Choosing moments to bound the energy of a 14-site piece of the square lattice in the Hubbard model

The sites, with one orbital each, lie on a square grid:

         1
         2
 3   4   5   6
 7   8   9  10  11  12
                13  14

The 17 nearest-neighbour bonds are 1–2, 3–4–5–6, 7–8–9–10–11–12, 13–14, 2–5, 3–7, 4–8, 5–9, 6–10, 11–13 and 12–14. The Hamiltonian is H = −t Σ hᵢⱼ + U Σ nᵢ↑nᵢ↓, where hᵢⱼ = Σσ (c†ᵢσ cⱼσ + h.c.) hops along a bond. Here t = 1 and U = 8, so energies are in units of t.

E₀ is the lowest energy of this finite lattice model with 14 electrons. Which of 10 families of constraints raise a lower bound on it most?

Bounds are rounded outwards (lower ones down, upper ones up), and in the table of candidates, shares between 1.5% and 2% are rounded down. Unless stated otherwise, gaps and percentages come from the printed numbers.

The one-electron levels are ±2.753, ±2.153, ±1.667, ±1.216, ±0.532, ±0.495 and 0 (twice), so 14 free electrons leave an open shell, with two in the two orbitals at 0, at a total of −17.63. With the interaction, the best determinant found, which breaks spin symmetry with |n↑ − n↓| up to 0.97, gives E₀ ≤ −4.0863, and a matrix-product state of bond dimension 200 gives E₀ ≤ −5.1643. Their difference, 1.0780, serves as the correlation energy.

A ground state makes the matrix ⟨A†B⟩ positive semidefinite for A, B in any list of operators, and has ⟨A†(Σnᵢ − 14)⟩ = 0, so the least ⟨H⟩ under these conditions is a lower bound. The first list has 1, cᵢσ, nᵢ, nᵢ↑nᵢ↓, cᵢ↑cᵢ↓, the spins Sᵢ and their adjoints. Averaging over spin rotations, particle–hole conjugation and the symmetry (12↔13) leaves 371 unknown moments, and the bound is −17.6312, which up to rounding is no better than dropping the interaction. No state has the optimal moments found. They make site 2 empty, single and double with probabilities p₀ = 0.000, p₁ = 1.000 and p₂ = 0.000, for which Cauchy–Schwarz limits √(⟨h₁₂⟩² + ⟨h₂₅⟩²) to √(8p₁)(√p₀ + √p₂) = 0.00, yet they have √(1.804² + 0.826²) = 1.98.

At site 4 the equations of motion are
  [c₄↑, H] = −c₃↑ − c₅↑ − c₈↑ + 8n₄↓c₄↑,
  [n₄↓c₄↑, H] = 8n₄↓c₄↑ − (n₄↓c₃↑ − S⁻₄c₃↓ + c†₃↓c₄↑c₄↓) − (n₄↓c₅↑ − S⁻₄c₅↓ + c†₅↓c₄↑c₄↓) − (n₄↓c₈↑ − S⁻₄c₈↓ + c†₈↓c₄↑c₄↓).
They suggest some of these 10 candidates, each taken together with adjoints, spin-rotated images and i ↔ j:
- Hubbard operators: nᵢ↓cᵢ↑ on the 14 sites
- bond hops: c†ᵢσ cⱼσ′ on the 17 bonds
- bond pairs: cᵢσ cⱼσ′ on the 17 bonds
- spin-dressed electrons: Sᶻᵢcⱼ↑ + S⁻ᵢcⱼ↓ on the 17 bonds
- pair-dressed holes: c†ⱼ↓cᵢ↑cᵢ↓ on the 17 bonds
- spin-3/2 operators: S⁺ᵢcⱼ↓ on the 17 bonds
- spin-dressed Hubbard operators: Sᶻᵢ(nⱼ↓ − ½)cⱼ↑ + S⁻ᵢ(nⱼ↑ − ½)cⱼ↓ on the 17 bonds
- distant spin dressings: Sᶻᵢcₖ↑ + S⁻ᵢcₖ↓ on the 20 pairs i, k two bonds apart
- distant charge dressings: nᵢcₖ↑ on the 20 pairs i, k two bonds apart
- two-site density matrices: ρ ⪰ 0 on the 17 bonds

Each round tries every candidate left. The table gives the share of the remaining gap that it closes, and the best is kept. A row ends when its family is kept, and too large means over 3500 moments. We stop after five rounds. Figures for sets whose bounds aren't printed use unrounded values.

candidate | round 1 | round 2 | round 3 | round 4 | round 5
Hubbard operators | 87%
bond hops | 75% | 1% | 14% | 1% | too large
bond pairs | 55% | 0% | 0% | 0% | too large
spin-dressed electrons | 0% | 58%
pair-dressed holes | 52% | 4% | 1% | 1.8% | too large
spin-3/2 operators | 0% | 0% | 45% | 0% | too large
spin-dressed Hubbard operators | 0% | 39% | 19% | 41%
distant spin dressings | 0% | 32% | 62%
distant charge dressings | 0% | 3% | 1% | too large | too large
two-site density matrices | 38% | 0% | 0% | 0% | 2%

round | added | moments | largest block | seconds for the kept set | E₀ ≥ | gap/correlation energy
1 | Hubbard operators | 486 | 26 | 0.2 | −6.8310 | 155%
2 | spin-dressed electrons | 1010 | 56 | 0.6 | −5.8594 | 64%
3 | distant spin dressings | 2168 | 93 | 3.5 | −5.4253 | 24%
4 | spin-dressed Hubbard operators | 3417 | 123 | 16 | −5.3183 | 14%
5 | two-site density matrices | 3417 | 123 | 16 | −5.3151 | 14%

The spin-dressed electrons work together with the Hubbard operators: they raise the bound by under 0.001 in round 1, but by 0.9716 in round 2. Once the Hubbard operators are in, the gain from bond hops falls from 9.340 to 0.010. Leaving one family out of the final set multiplies its gap by 25 (Hubbard operators), 1.91 (spin-dressed electrons), 1.96 (distant spin dressings), 1.73 (spin-dressed Hubbard operators) and 1.02 (two-site density matrices).

Here are some uncertified moments of the optima found, beside the symmetry-averaged trial state's. Spin correlations are left out where the energy needn't fix them yet.

moment | round 1 | round 2 | round 5 | trial state
⟨n₁↑n₁↓⟩ | 0.024 | 0.024 | 0.025 | 0.025
⟨n₂↑n₂↓⟩ | 0.041 | 0.040 | 0.038 | 0.037
⟨n₃↑n₃↓⟩ | 0.037 | 0.036 | 0.036 | 0.034
⟨n₄↑n₄↓⟩ | 0.047 | 0.046 | 0.046 | 0.043
⟨n₅↑n₅↓⟩ | 0.061 | 0.058 | 0.057 | 0.053
⟨h₁₂⟩ | 0.835 | 0.809 | 0.829 | 0.839
⟨h₂₅⟩ | 0.684 | 0.572 | 0.467 | 0.429
⟨h₃₄⟩ | 0.688 | 0.621 | 0.601 | 0.555
⟨h₃₇⟩ | 0.728 | 0.668 | 0.632 | 0.640
⟨h₄₅⟩ | 0.625 | 0.585 | 0.550 | 0.510
⟨S₁·S₂⟩ | – | −0.612 | −0.624 | −0.638
⟨S₂·S₅⟩ | – | −0.361 | −0.221 | −0.193
⟨S₃·S₄⟩ | – | −0.470 | −0.417 | −0.382
⟨S₃·S₇⟩ | – | −0.519 | −0.461 | −0.476

The mean occupations per one-electron orbital, each rounded on its own, are:

level | round 1 | round 2 | round 5 | trial state
−2.753 | 1.809 | 1.714 | 1.681 | 1.665
−2.153 | 1.733 | 1.644 | 1.613 | 1.597
−1.667 | 1.640 | 1.579 | 1.541 | 1.520
−1.216 | 1.519 | 1.485 | 1.455 | 1.430
−0.532 | 1.257 | 1.280 | 1.264 | 1.224
−0.495 | 1.240 | 1.259 | 1.216 | 1.190
0.000 | 1.000 | 1.000 | 1.000 | 1.000
0.495 | 0.760 | 0.741 | 0.784 | 0.810
0.532 | 0.743 | 0.720 | 0.737 | 0.776
1.216 | 0.481 | 0.515 | 0.545 | 0.570
1.667 | 0.360 | 0.421 | 0.459 | 0.480
2.153 | 0.267 | 0.356 | 0.387 | 0.403
2.753 | 0.191 | 0.286 | 0.319 | 0.335

With the multipliers checked in interval arithmetic, the families kept give −5.3151 ≤ E₀ ≤ −5.1643. For other values of U, here is the bracket with the first list and Hubbard operators, and the share of it that one more family closes.

U | −8 | −2 | 1 | 2 | 4 | 16
E₀ ≤ | −61.163 | −26.062 | −14.561 | −12.062 | −8.569 | −2.782
E₀ ≥ | −62.831 | −26.994 | −15.002 | −12.994 | −10.139 | −3.957
bond hops | 1% | 0% | 0% | 0% | 0.4% | 0.4%
bond pairs | 0% | 0% | 0% | 0% | 0% | 0%
spin-dressed electrons | 10% | 11% | 53% | 56% | 56% | 61%
pair-dressed holes | 14% | 8% | 4% | 4% | 4% | 2%
spin-3/2 operators | 0% | 0% | 0% | 0% | 0% | 0%
spin-dressed Hubbard operators | 12% | 11% | 8% | 12% | 20% | 60%
distant spin dressings | 7% | 27% | 51% | 47% | 42% | 18%
distant charge dressings | 11% | 20% | 20% | 14% | 8% | 1%
two-site density matrices | 0% | 0% | 0% | 0% | 0% | 0%